A wire network of four cells at flux 3/10 per square

· · 1 ·
· 2 2 3
2 2 2 ·
· 4 · ·

Equal digits mark the unit squares of one cell, and thin wires follow the cells' outlines. With f = 3/10 flux quanta per square, bound the lowest eigenvalue λ of (−i d/ds − a)², where a is the vector potential along a wire and junctions are Kirchhoff. In a superconductor, λ sets the Little–Parks shift of Tc.

Bounds are rounded outwards (lower ones down, upper ones up). Percentages come from the printed bounds.

From the picture's lower left corner, the junctions are at A(2, 3), B(3, 3), C(3, 2), D(1, 1), E(2, 1). A ring of length P whose flux is δ from an integer costs at least (2πδ/P)². Share out each wire's kinetic energy among rings:

cells enclosed | wires | P | flux | level | share | share×level ≥
1 | AB AB′ | 4 | 3/10 | 9π²/400 | 1/3 | 0.0740
2 | AB AD BC CE DE | 10 | 3/2 | π²/100 | 2/3 | 0.0657
3 | BC BC′ | 4 | 3/10 | 9π²/400 | 1/3 | 0.0740
4 | DE DE′ | 4 | 3/10 | 9π²/400 | 1/3 | 0.0740
1, 2, 3, 4 | AB′ AD BC′ CE DE′ | 16 | 12/5 | π²/400 | 1/3 | 0.0082

No wire's shares may exceed 1 in all, and each wire collects share×level from every ring through it. The phase θ is for later.

wire | cells beside it | ℓ | θ = 2πf∫x dy | share used | cost per probability
AB | 1, 2 | 1 | 0 | 1 | 0.0740 + 0.0657 = 0.1397
AB′ | 1 | 3 | −3π/5 | 2/3 | 0.0740 + 0.0082 = 0.0822
AD | 2 | 5 | −3π/5 | 1 | 0.0657 + 0.0082 = 0.0739
BC | 2, 3 | 1 | −9π/5 | 1 | 0.0657 + 0.0740 = 0.1397
BC′ | 3 | 3 | −12π/5 | 2/3 | 0.0740 + 0.0082 = 0.0822
CE | 2 | 2 | −9π/5 | 1 | 0.0657 + 0.0082 = 0.0739
DE | 2, 4 | 1 | 0 | 1 | 0.0657 + 0.0740 = 0.1397
DE′ | 4 | 3 | 3π/5 | 2/3 | 0.0740 + 0.0082 = 0.0822

The cheapest wire bounds the whole, so λ ≥ 0.0739, set by AD and CE. From above, London's trial state has constant modulus. If its phase winds (0, 2, 0, 0) times around the cells, its loop currents 2πj obey Kirchhoff's equations, with lengths as resistances and winding − flux as the source:

4j₁ − j₂ = −3/10
−j₁ + 10j₂ − j₃ − j₄ = 2 − 3/2
−j₂ + 4j₃ = −3/10
−j₂ + 4j₄ = −3/10

Thus j = (−25, 11, −25, −25)/370, and Σj×(right side) = 14/185. Times 4π², over the total length 19, this gives λ ≤ 0.1573. The windings (0, 1, 0, 0) give the next-lowest value, 0.2584.

Solving on each wire gives an exact count. The levels below k² number Σ⌊kℓ/π⌋ plus the negative pivots of the Hermitian matrix with diagonal Σ cot kℓ and off-diagonals −Σexp(iθ)/sin kℓ.

Here every kℓ is below π, so only the pivots count.

k | pivots, A to E | count
0.3668 | 2.84, 3.72, 2.31, 2.00, 0.0033 | 0
0.3669 | 2.84, 3.72, 2.31, 2.00, −0.0017 | 1

The count gives 0.134542 ≤ λ ≤ 0.134616. The rings reach 55% of that upper bound, and London's exceeds it by 17%.

The three methods at this and other fields:

flux f | rings' bound, best shares | λ | London's bound | windings
1/16 | 0.0240 | 0.0341 to 0.0342 | 0.0351 | (0, 0, 0, 0)
1/8 | 0.0227 | 0.0418 to 0.0419 | 0.0422 | (0, 1, 0, 0)
3/16 | 0.0271 | 0.0528 to 0.0529 | 0.0562 | (0, 1, 0, 0)
1/4 | 0.0685 | 0.126 to 0.127 | 0.141 | (0, 1, 0, 0)
3/10 | 0.0759 | 0.134542 to 0.134616 | 0.158 | (0, 2, 0, 0)
3/8 | 0.0283 | 0.156 to 0.157 | 0.225 | (0, 2, 0, 0)
1/2 | 0.0890 | 0.191 to 0.192 | 0.394 | (0, 3, 0, 0)